CH⁶⁺ at a bond length of 1: a moment bootstrap for the energy, and which identities to add

An electron moves around two fixed nuclei on the z axis: A, of charge 6, at z = −0.5, and B, of charge 1, at z = 0.5. Its distances are a from A and b from B. E is the ground-state energy. In atomic units, without the constant Coulomb energy between A and B,
  H = −∇²/2 + V, with V = −6/a − 1/b.
A large variational calculation gives E ≈ −19.0019 (computed), and the continuum starts at 0. The task is to prove a lower bound without a basis set.

The configurations are |a − b| ≤ 1 ≤ a + b. Let c = (a² + b² − 1)/(2ab), the cosine of the angle between the directions to A and B. The lowest state is unique and has no nodes, so it is a function of a and b. With Δ = ∇²,
  |∇a|² = 1, |∇b|² = 1, ∇a·∇b = c, Δa = 2/a, Δb = 2/b.

Let ψ be the lowest state, ⟨X⟩ the mean of X with weight |ψ|², and g = ∇ ln ψ. For any function f, ⟨f(H − E)⟩ = 0, which after integrating by parts reads
  ⟨f|g|²/2 + f(V − E) − Δf/4⟩ = 0.
For any vector field Y, integrating by parts gives
  ⟨Y·g + div Y/2⟩ = 0,
where div(h∇v) = ∇h·∇v + hΔv. Here Y and ∇f must stay bounded near the charges, have no jumps, and grow at most like a power, so that no boundary term is left. The bootstrap keeps a few of these identities, forgets that they come from a wave function, and allows any probability distribution of the configuration and of g that satisfies them. The bound is the lowest energy of any allowed distribution. An identity that this distribution already satisfies can't improve it alone. One that it violates may not either, if other distributions tie with it. To prove a bound, add the identities with multipliers, so that f and Y become sums. Completing the square in g gives
  ⟨f(V − E) − Δf/4 + div Y/2 − |Y|²/(2f)⟩ ≤ 0, provided that f ≥ 0.
So if the function in these brackets is nowhere negative with E₀ in place of E, then (E − E₀)⟨f⟩ ≥ 0, and E ≥ E₀. “Proved” means that this was verified rigorously for all configurations by Bernstein subdivision. Proved bounds are rounded down, and the gaps and their percentages come from the bounds and E as printed. Limits are for ε → 0⁺, and a vanishing probability can still add to a mean that is large there. The distributions are rounded, so they meet even the kept identities only to within about 3% of their terms.

Each round scans a list of 18 simple identities for single additions, taking each f with its matching Y. It also looks for groups, by adding all the identities up to some degree and, if they gain, dropping the least useful in turn. It sets aside additions that gain too little, are numerically doubtful, or would bring more than 6 new identities or 17 in all. Of the rest it keeps the one with the largest estimate of ln(old gap/new gap)/(n + 1), even if another has a better bound. Here n is the number of identities added, and the gap is to the computed E. Any other additions shown are picked afterwards, and only if their bounds are worse and don't nearly tie. The tests on the distributions also come afterwards, and play no part in the choice.

Start with (1), (2) and (3):
  (1) f = 1: ⟨|g|²⟩/2 − 6⟨1/a⟩ − ⟨1/b⟩ − E = 0.
  (2) Y = ∇a: ⟨∇a·g⟩ + ⟨1/a⟩ = 0.
  (3) Y = ∇b: ⟨∇b·g⟩ + ⟨1/b⟩ = 0.
With f = 1 and Y = 6∇a + ∇b, E ≥ −24.5 is proved, which leaves a gap of 5.5 to the computed E.
The allowed distribution with the lowest energy is about this one (computed), which no wave function has:
  probability 1 at a = 0.2, b = 1.2 (on the axis, on the side of A), with g = −6∇a − ∇b
  probability 6.2ε at a = 1 + ε, b = ε (at B), with g = −6∇a − ∇b
  probability 2ε at a = ε, b = 1 + ε (at A), with g = −6∇a − ∇b

Round 1. Some of the candidate identities, tested on this distribution with E = −24.5:
  (4) f = a²: ⟨a²|g|²⟩/2 − 3/2 − ⟨a²/b⟩ − 6⟨a⟩ − E⟨a²⟩ = 0.
    Here the left side is 0.98 − 1.50 − 6.23 − 1.20 + 0.98 ≈ −6.97.
  (5) Y = a²∇b: ⟨a²∇b·g⟩ + ⟨a²/b⟩ + ⟨ac⟩ = 0.
    Here the left side is −0.28 + 6.23 + 0.20 ≈ 6.15.
  (6) Y = a²∇a: ⟨a²∇a·g⟩ + 2⟨a⟩ = 0.
    Here the left side is −0.280 + 0.400 ≈ 0.120.
  (7) f = b: ⟨b|g|²⟩/2 − ⟨1/b⟩/2 − 1 − 6⟨b/a⟩ − E⟨b⟩ = 0.
    Here the left side is 29.4 − 3.5 − 1.0 − 48.0 + 29.4 ≈ 6.3.
  (8) Y = b∇a: ⟨b∇a·g⟩ + ⟨b/a⟩ + ⟨c⟩/2 = 0.
    Here the left side is −8.40 + 8.00 + 0.50 ≈ 0.10.
  (9) Y = b∇b: ⟨b∇b·g⟩ + 3/2 = 0.
    Here the left side is −8.40 + 1.50 ≈ −6.90.
Adding identities to those kept so far would give (computed):
  (4), (5) and (6): E ≥ −19.15
  (7), (8) and (9): E ≥ −19.29
Keep (4), (5) and (6). Leaving one of them out would give, for example (computed):
  (4) and (5) alone: E ≥ −19.25
  (4) and (6) alone: no gain (meaning under about 1% of what is left to gain)
With f = 1 + 0.0073a² and Y = (6 − a²)∇a + (0.0273 + 0.98a²)∇b, E ≥ −19.154 is proved, which leaves a gap of 0.15.

Round 2. Some of the candidate identities:
  (10) Y = a∇a: ⟨a∇a·g⟩ + 3/2 = 0.
Adding identities to those kept so far would give (computed):
  (10): E ≥ −19.143
  (7) and (8): E ≥ −19.091
  (9): E ≥ −19.143
Keep (7) and (8). Leaving one of them out would give, for example (computed):
  (7) alone: no gain
  (8) alone: no gain
With f = 1 + 1.294b + 0.004a² and Y = (5.764 + 8b − 0.9a²)∇a + (0.735 + 0.92a²)∇b, E ≥ −19.094 is proved, which leaves a gap of 0.092.

Round 3. Some of the candidate identities:
  (11) Y = a∇b: ⟨a∇b·g⟩ + ⟨a/b⟩ + ⟨c⟩/2 = 0.
  (12) f = a: ⟨a|g|²⟩/2 − ⟨1/a⟩/2 − 6 − ⟨a/b⟩ − E⟨a⟩ = 0.
  (13) f = b²: ⟨b²|g|²⟩/2 − 3/2 − 6⟨b²/a⟩ − ⟨b⟩ − E⟨b²⟩ = 0.
  (14) Y = b²∇a: ⟨b²∇a·g⟩ + ⟨b²/a⟩ + ⟨bc⟩ = 0.
  (15) Y = b²∇b: ⟨b²∇b·g⟩ + 2⟨b⟩ = 0.
Adding identities to those kept so far would give (computed):
  (11): E ≥ −19.078
  (9): E ≥ −19.088
  (10), (11) and (12): E ≥ −19.059
  (13), (14) and (15): E ≥ −19.074
  (14): no gain
Keep (10), (11) and (12). Leaving one of them out would give, for example (computed):
  (11) and (12) alone: E ≥ −19.070
  (10) and (12) alone: E ≥ −19.073
With f = 1 − 0.504a + 0.507b + 0.0184a² and Y = (5.7905 − 3a + 3b − 0.3a²)∇a + (0.2834 + 0.2a + 0.3a²)∇b, E ≥ −19.061 is proved, which leaves a gap of 0.059.
The allowed distribution with the lowest energy is about this one (computed), which no wave function has:
  probability 0.476 at a = 0.28, b = 1.28 (on the axis, on the side of A), with g = −5.81∇a − 0.24∇b
  probability 0.43 at a = 0.225, b = 0.775 (between A and B, on the side of A), with g = −5.8∇a − 0.27∇b
  probability 0.075 at a = 0.034, b = 1.034 (on the axis, on the side of A), with g = −5.83∇a − 0.19∇b
  probability 0.019 at a = 1.18, b = 0.18 (on the axis, on the side of B), with g = −4.54∇a − 1.79∇b

Round 4. Some of the candidate identities, tested on this distribution with E = −19.061:
  (16) f = ab: ⟨ab|g|²⟩/2 − ⟨a/b⟩/2 − ⟨b/a⟩/2 − ⟨a⟩ − 6⟨b⟩ − ⟨c⟩/2 − E⟨ab⟩ = 0.
    Here the left side is 4.40 − 0.18 − 2.97 − 0.26 − 6.14 − 0.07 + 4.81 ≈ −0.41.
  (17) Y = ab∇b: ⟨ab∇b·g⟩ + 3⟨a⟩/2 + ⟨bc⟩/2 = 0.
    Here the left side is −0.659 + 0.383 + 0.179 ≈ −0.097.
  (13) as above.
    Here the left side is 19.7 − 1.5 − 37.8 − 1.0 + 21.3 ≈ 0.7.
  (14) as above.
    Here the left side is −6.63 + 6.29 + 0.36 ≈ 0.02.
  (15) as above.
    Here the left side is −3.78 + 2.05 ≈ −1.73.
  (18) Y = ab∇a: ⟨ab∇a·g⟩ + 3⟨b⟩/2 + ⟨ac⟩/2 = 0.
    Here the left side is −1.49 + 1.54 + 0.03 ≈ 0.08.
  (9) as above.
    Here the left side is −2.33 + 1.50 ≈ −0.83.
Adding identities to those kept so far would give (computed):
  (13), (14) and (15): E ≥ −19.052
  (9): E ≥ −19.054
  (16), (17) and (18): E ≥ −19.017
  (15): E ≥ −19.054
Keep (16), (17) and (18). Leaving one of them out would give, for example (computed):
  (16) and (17) alone: E ≥ −19.051
  (16) and (18) alone: E ≥ −19.023
With f = 1 − 0.51a − 0.132b − 0.19a² + 0.56ab and Y = (5.7334 − 3.4a − 0.5b − 1.26a² + 3.5ab)∇a + (−0.0481 + 0.56a + 0.042a² − 0.16ab)∇b, E ≥ −19.0174 is proved, which leaves a gap of 0.016.
One more round was tried, but did not end in a better proved bound.

With 14 identities, the gap is 0.28% of the first one, and 0.082% of the binding energy.